Four bosons in a box with two barriers, in one dimension

Four bosons (ħ = m = 1) move in the continuum between hard walls at x = ±8, in the potential v(x) = χ[−2.75, −2.25] + 0.5χ[2.25, 2.75], where χ is 1 on its interval and 0 elsewhere. They have the softened dipolar repulsion w(r) = 0.5/(r² + 1)^(3/2). E is the lowest level, and E′ the second level.

Bounds, including those on one-particle levels and Onsager's cost, are rounded outwards (lower ones down, upper ones up). Gaps come from the printed numbers.

The lowest one-particle levels are:
orbital | free wavenumber | energy to first order in v | certified at least
1 | (1/16)π | 0.019 + 0.073 | 0.070
2 | (1/8)π | 0.077 + 0.065 | 0.120
3 | (3/16)π | 0.173 + 0.002 | 0.175
Dropping w gives E ≥ 4 × 0.070 = 0.280.

Onsager: w is positive definite, so the four particles with countercharges 0.5, 0.5, 0.6 and 0.5 at −5, −1, 1.75 and 5.25 have energy ≥ 0, self-terms included. In place of their repulsion, v gains 0.5w(|x + 5|) + 0.5w(|x + 1|) + 0.6w(|x − 1.75|) + 0.5w(|x − 5.25|), at a cost of ½(4 + 0.5² + 0.5² + 0.6² + 0.5²)w(0) + 0.3w(2.75) + 0.3w(3.5) + 0.25w(4) + 0.25w(6.25) + 0.3w(6.75) + 0.25w(10.25) ≤ 1.290. The new levels give E ≥ 4 × 0.227 − 1.290 = −0.382, worse than dropping w.

A preliminary trial state gives E ≤ 0.59. Bazley's inequality w ≥ P[P(w + c)⁻¹P]⁻¹P − c holds for any projection P and shift c > 0. If P keeps the orbital products with energy under the cutoff 0.59 + 6c, all others stay at or above 0.59, and a finite matrix gives the bound. Projected singly, the pairs in the orbitals (1,1,1,1), even or odd under exchange, would trade means for harmonic means:
pair | number | ⟨w⟩ | 1/⟨1/(w + 0.05)⟩ − 0.05
(1,1) even | 6 | 0.093 | 0.030
First order is about 0.280 + 6 × 0.093 ≈ 0.838. The cutoff 0.89 keeps 28 states and gives 0.488. The best trial state's main configurations in the first eight orbitals have these uncertified weights.
orbitals | energy | in that matrix's lowest state | in the best trial state
(1,1,1,1) | 4 × 0.070 = 0.280 | 0.4867 | 0.3599
(1,1,1,2) | 3 × 0.070 + 0.120 = 0.330 | 0.2299 | 0.2350
(1,1,1,3) | 3 × 0.070 + 0.175 = 0.385 | 0.1636 | 0.1732
(1,1,2,2) | 2 × 0.070 + 2 × 0.120 = 0.380 | 0.0658 | 0.0915
(1,2,2,2) | 0.070 + 3 × 0.120 = 0.430 | 0.0159 | 0.0300
(1,3,3,3) | 0.070 + 3 × 0.175 = 0.595 | 0.0123 | 0.0279
(1,2,2,3) | 0.070 + 2 × 0.120 + 0.175 = 0.485 | 0.0077 | 0.0192
all others | – | 0.0181 | 0.0633

Rayleigh–Ritz gives upper bounds, and gaps are relative to w's effect, 0.296.
c | cutoff | states | lower | upper | gap | time
0.05 | 0.89 | 28 | 0.48 | 0.60 | 41% | 50 ms
0.15 | 1.49 | 87 | 0.545 | 0.583 | 13% | 60 ms
0.3 | 2.39 | 231 | 0.565 | 0.578 | 4.4% | 0.10 s
0.7 | 4.79 | 916 | 0.5739 | 0.5761 | 0.74% | 0.77 s
So 0.5739 ≤ E ≤ 0.5761. The trial state has ⟨Σw⟩ ≈ 0.203 and largest natural occupations 3.179, 0.540, 0.229, 0.034.

The same method encloses the other states.
state | bound without w | main orbitals and weight | lower | upper | minus E
second level | 0.330 | (1,1,2,2), 31% | 0.6713 | 0.6738 | [0.0952, 0.0999]
third level | 0.380 | (1,1,3,3), 23% | 0.7737 | 0.7769 | [0.1976, 0.2030]

Other repulsions give:
w | E | E′ − E
0.05/(r² + 1)^(3/2) | [0.33119, 0.33142] | [0.04955, 0.05002]
0.125/(r² + 1)^(3/2) | [0.38806, 0.38885] | [0.05955, 0.06144]
0.25/(r² + 1)^(3/2) | [0.4600, 0.4621] | [0.0774, 0.0822]
0.75/(r² + 1)^(3/2) | [0.6635, 0.6695] | [0.1015, 0.1147]